7 repelling beads joined by 8 springs

Classical beads a to g move in a plane. Each of the springs ab, ac, bc, be, bg, cd, de, ef has the energy r²/2, and each of the 21 pairs of beads adds 1/r, r being their distance. Springs can cross. Enclose the lowest energy E₀.

Bounds are rounded outwards (lower ones down, upper ones up), the best c down, and energies in other dimensions up. Gaps come from the printed bounds.

For any w > 0, 1/r ≥ m(w) − wr²/2 with m = (3/2)w^(1/3), and equality at w = 1/r³. Giving each pair a weight w leaves Σ m(w) plus a quadratic form in the positions, with the matrix Ω = L − L(w), where L is the springs' graph Laplacian and L(w) that of the weights. So Ω ⪰ 0 proves E₀ ≥ Σ m(w).

Equal weights. The degrees are 2, 4, 3, 2, 3, 1, 1, and det(λ − L) = λ(λ − 1)(λ⁵ − 15λ⁴ + 83λ³ − 207λ² + 223λ − 77). Its lowest nonzero root, 0.6338, must cover the eigenvalue 7w of L(w), so w = 0.09054 (rounded down) and E₀ ≥ 14.14.

Paths. There are 8, 9, 4 pairs at graph distances D = 1, 2, 3. Try w = c/D³. By Cauchy–Schwarz a pair's r² is at most D times the sum of r² along a shortest path, so it loads each spring there by c/D², shared equally among such paths. The loads, divided by c, are
be: 1 + 4/4 + 3/9 = 2.3333
bg: 1 + 3/4 + 2/9 = 1.9722
ef: 1 + 2/4 + 3/9 = 1.8333
ab bc cd de: 1 + 2/4 + 1/9 = 1.6111
ac: 1 + 1/4 = 1.25
Loads up to 1 keep Ω ⪰ 0, so c ≈ 0.4286. The unrounded c gives m ≈ 1.1309, 0.5655, 0.3770 and E₀ ≥ 15.64. Testing Ω directly allows c = 0.5687, for 17.19.

Free weights. E is convex in the Gram matrix of the beads, so its minimum in 6 dimensions is easy to find, and its unrounded distances give the best w, here rounded down.
pairs | D | r | w | m
ab | 1 | 1.190 | 0.592 | 1.25950
ac | 1 | 1.040 | 0.888 | 1.44177
bc | 1 | 1.165 | 0.632 | 1.28725
be | 1 | 1.472 | 0.313 | 1.01845
bg | 1 | 1.292 | 0.463 | 1.16043
cd | 1 | 1.174 | 0.617 | 1.27699
de | 1 | 1.192 | 0.589 | 1.25737
ef | 1 | 1.240 | 0.524 | 1.20930
ad | 2 | 2.194 | 0.0946 | 0.68347
ae | 2 | 2.458 | 0.0673 | 0.61014
ag | 2 | 1.968 | 0.131 | 0.76181
bd | 2 | 1.784 | 0.175 | 0.83902
bf | 2 | 2.623 | 0.0554 | 0.57182
ce | 2 | 1.747 | 0.187 | 0.85777
cg | 2 | 2.408 | 0.0715 | 0.62258
df | 2 | 2.170 | 0.0978 | 0.69109
eg | 2 | 2.404 | 0.0719 | 0.62374
af | 3 | 3.687 | 0.0199 | 0.40648
cf | 3 | 2.972 | 0.0381 | 0.50474
dg | 3 | 3.041 | 0.0355 | 0.49299
fg | 3 | 3.248 | 0.0291 | 0.46138
Ω has the diagonal 0.207, 1.77, 0.566, 0.391, 1.248, 0.236, 0.198, and exact elimination finds only the positive pivots 0.207, 0.966, 0.147, 0.128, 0.01, 0.0009. So E₀ ≥ 18.0380. Weights of 14 digits (<0.01 s) give 18.046761, and with the best of 150 descents in 2D,
18.046761 ≤ E₀ ≤ 18.046762.

Relative to the upper bound, the gap is 22% with equal weights, 13% with paths, 4.7% with the best c and under 0.0001% with free weights. The relaxed optimum spans 2 dimensions (numerically), with Σx² = 9.38, 4.68 along its principal axes. In 1D the best found is 22.485.